Band bottom of a hexagonal array of quantum dots with plane group p31m

A particle in the infinite continuum has H = −∇²/(4π²) + V. The cell is spanned by two unit vectors 120° apart. With centres in fractional coordinates, V = −12 in discs of radius 0.13 centred at (1/3, 2/3) and (2/3, 1/3); V = −25 in discs of radius 0.1 centred at (0, 0.4), (0.4, 0) and (0.6, 0.6); and V = 0 elsewhere. Bound its least energy E₀.

Bounds are rounded outwards (lower ones down, upper ones up), and each term in a sum's upper bound is rounded up. Percentage widths come from the printed numbers.

The discs fill f = 2×π×0.13²/(√3/2) ≈ 0.12261 and 3×π×0.1²/(√3/2) ≈ 0.10883 of the cell. So ⟨V⟩ ≈ −4.1921, its variance is σ² ≈ 68.10, and −25 ≤ E₀ ≤ −4.19. Wave vectors are listed in the reciprocal basis, so exp(2πi G·r) is periodic for integers G = (h, j), and |G|² = (4/3)[h² + hj + j²]. The ground state is periodic, and every wave but the constant has kinetic energy t = |G|² ≥ 4/3. Temple's bound fails, since 4/3 − 25 doesn't exceed ⟨V⟩. Capping all those t at 4/3 lowers H to 4/3 + V minus 4/3 times the projector on the constant. So E is a lower bound if 4/3 + V − E is positive, with harmonic mean at least 4/3. At E = −23.82 that mean is 1/(0.12261/(4/3 + 11.82) + 0.10883/(4/3 − 1.18) + 0.76856/(4/3 + 23.82)) ≈ 1.334.

The Fourier coefficients are V(G) = Σ V f F S, where F = 2J₁(x)/x at x = 2π|G| × radius, and S is the mean of exp(−2πi G·r) over the centres. Let w sum |V(G)|² over a set of equivalent G, so that by Parseval the w total σ². Off the constant, H ≥ t − 25, so by the Schur complement any E below −71/3 with Σ w/(t − 25 − E) ≤ ⟨V⟩ − E is a lower bound. Try E = −24.36, with F and w calculated from unrounded values:

G | count | t | x | F | S | w | w/(t − 0.64) ≤
(1, 0) | 6 | 4/3 | 0.94, 0.73 | 0.893, 0.936 | −0.5, −0.206 | 8.3723 | 12.076
(1, 1) | 6 | 4 | 1.63, 1.26 | 0.702, 0.815 | 1, −0.436 − 0.709i | 14.855 | 4.422
(2, 0) | 6 | 16/3 | 1.89, 1.45 | 0.616, 0.759 | −0.5, 0.539 | 2.6144 | 0.558
(2, 1) | 12 | 28/3 | 2.50, 1.92 | 0.399, 0.605 | −0.5, −0.064 + 0.438i | 8.1454 | 0.937
(3, 0) | 6 | 12 | 2.83, 2.18 | 0.283, 0.514 | 1, 0.539 | 8.2108 | 0.723
(2, 2) | 6 | 16 | 3.27, 2.51 | 0.143, 0.393 | 1, −0.064 + 0.438i | 1.439 | 0.094
(3, 1) | 12 | 52/3 | 3.40, 2.62 | 0.105, 0.357 | −0.5, −0.436 − 0.709i | 8.6834 | 0.521
(4, 0) | 6 | 64/3 | 3.77, 2.90 | 0.013, 0.258 | −0.5, −0.206 | 0.1424 | 0.007

The remaining 15.64, or 23% of σ², has t ≥ 76/3 and adds at most 0.634. The total, 19.972, is under ⟨V⟩ − E ≥ 20.167, so E₀ ≥ −24.36, which is worse than −23.82.

Now keep all waves below t = Λ, and write [g] for a function's matrix in them. Schur's bound subtracts ([V²] − [V]²)/(Λ − 25 − E) from [V]. Capping the kinetic energy at Λ replaces [V] by [1/(Λ + V − E)]⁻¹ − Λ + E, since a positive g is at least [1/g]⁻¹. Either way, E is a lower bound if t plus that matrix has no eigenvalue below E.

waves | Λ | Ritz (upper) | Schur | capped | width/(⟨V⟩ − E₀) | time
1 | 4/3 | −4.19 | −26.70 | −23.82 | 155% | 3 ms
7 | 4 | −6.08 | −26.92 | −21.80 | 124% | 4 ms
19 | 28/3 | −10.80 | −25.67 | −19.41 | 68% | 5 ms
73 | 28 | −16.38 | −18.44 | −17.43 | 8.3% | 15 ms
199 | 76 | −16.74 | −17.06 | −16.99 | 2.0% | 0.1 s
595 | 676/3 | −16.832 | −16.880 | −16.877 | 0.36% | 1.8 s

So −16.877 ≤ E₀ ≤ −16.832. The table's percentages take ⟨V⟩ − E₀ as 12.6399. From 73 waves on, the width falls about as Λ^−1.5. The Ritz state has kinetic energy 5.8, and 0.091% and 91% of its weight in the two sets of discs, which fill 12% and 11%.

Second-order perturbation theory has Σw/t ≈ 6.2792 + 3.7138 + 0.4902 + 0.8727 + 0.6842 + 0.0899 + 0.5010 + 0.0067, plus at most 0.618. Its energy, in [−17.45, −16.82], isn't placed on either side of E₀ by these bounds.

At other strengths:

V scaled by | ⟨V⟩ | capped, one wave | E₀ from 199 waves
−1 | 4.19 | 0.28 | [0.741, 0.750]
0.25 | −1.05 | −5.10 | [−2.034, −2.015]
1 | −4.19 | −23.82 | [−16.99, −16.74]
4 | −16.77 | −98.82 | [−89.8, −88.6]